Bounds on BeH₂⁴⁺ (line, R = 2 bohr) carried over from other molecules

Two electrons move in the continuum around fixed nuclei: H(1), Be and H(2) lie on a line in that order, with spacing R, where R = 2. In atomic units Ĥ = h₁ + h₂ + 1/r₁₂, with h = −∇²/2 − 1/r_H(1) − 4/r_Be − 1/r_H(2). Energies omit the nuclear repulsion, 2·4/2 + 1/4 = 4.25. The point group is D∞h, of whose rotations about the z axis only multiples of 45° are used to sort the states. How well do certified results for other charges and sizes bound the energy E of its lowest singlet and triplet, with no new integral?

Bounds are rounded outwards (lower ones down, upper ones up), with L/κ and its weighted sum rounded down and the cost of missing charge up. Percentages come from the printed numbers.

Let another molecule have the certified lower bound L, and fit on some of these centres when enlarged κ times. Scaling gives κT − ΣZ/r + 1/r₁₂ ≥ L/κ with its charges Z, where T is the kinetic energy. Averaging over equivalent placings shares those charges out. From a library of solved molecules of comparable charge and size, a linear program picks some, with weights w that use no more repulsion than Ĥ has (Σw ≤ 1), and leave a share t = 1 − Σwκ ≥ 0 of T. If charges totalling z are missing once w is rounded down, they and tT are bounded like a hydrogenic atom, which costs z²/t for singlets and 5z²/(8t) for triplets. Then E is at least Σ wL/κ less that cost. Each row names a molecule, its charges and the centres that it is put on, and κ is the first two centres' distance here over that in the molecule (rounded up if irrational). The linear program is run with molecules of up to two and then three centres, and a run is left out if it closes under a tenth of the remaining gap to the direct upper bound below.

singlets of diatomics | L | κ | Z at H(1) | Z at Be | L/κ | w
BeHe⁴⁺ (4, 2) on Be, H(1) | −15.664 | 2/2 = 1 | 1 | 4 | −15.664 | 1
weighted sum |  | 1 | 1 | 4 | −15.6640 | 1

No charge is missing, so E ≥ −15.6640. From above, the library's best singlet trial function for this shape, that of BeHeH⁵⁺ (2, 4, 1) on H(1), Be, H(2), with κ = 1, has T ≤ 13.643, 1/r₁₂ ≤ 2.189 and Σ1/r ≥ 1.004 at H(1), 7.370 at Be and 0.997 at H(2), so E ≤ 13.643 + (2.189 − 1.004 − 4·7.370 − 0.997) ≤ −15.649.

triplets of diatomics | L | κ | Z at H(1) | Z at Be | L/κ | w
BeHe⁴⁺ (4, 2) on Be, H(1) | −12.552 | 2/2 = 1 | 1 | 4 | −12.552 | 1
weighted sum |  | 1 | 1 | 4 | −12.5520 | 1

No charge is missing, so E ≥ −12.5520.

triplets of up to three centres | L | κ | Z at H(1) | Z at Be | L/κ | w
LiH₂³⁺ (1, 3, 1) on H(1), Be, H(2) | −6.866 | 2/2.5 = 0.8 | 1 | 3 | −8.583 | 0.764
CH₂⁶⁺ (1, 6, 1) on H(1), Be, H(2) | −24.134 | 2/1.5 = 4/3 | 1 | 6 | −18.101 | 0.235
weighted sum |  | 3467/3750 | 0.999 | 3.702 | −10.8112 | 0.999

With z = 2·0.001 + 0.298 and t = 283/3750, E ≥ −10.8112 − 0.7454 = −11.5566. From above, the library's best triplet trial function for this shape, that of LiH₂³⁺ (1, 3, 1) on H(1), Be, H(2), with κ = 0.8, has T ≤ 5.214, 1/r₁₂ ≤ 0.504 and Σ1/r ≥ 1.023 at H(1)/H(2) and 3.511 at Be, so E ≤ 5.214/0.8² + (0.504 − 2·1.023 − 4·3.511)/0.8 ≤ −11.335.

Solving this system directly shows the losses. In brackets is each bound's distance from the direct upper bound, relative to the ionization energy (the ion's ground energy, from a separate trial function, less this level's upper bound: −9.000 + 15.656 = 6.656 for ¹Σg⁺, −9.000 + 11.417 = 2.417 for ³Σu⁺):

spin | direct enclosure | direct, without electron repulsion | carried lower bounds | carried upper bound
singlet | [−15.65608453, −15.65608084] | −18.006 (35%) | −15.6640 (0.12%) | −15.649 (0.11%)
triplet | [−11.417825, −11.417637] | −12.203 (32%) | −12.5520 (47%), −11.5566 (5.7%) | −11.335 (3.4%)

The carried bounds alone put the triplet at least 4.0924 above the singlet.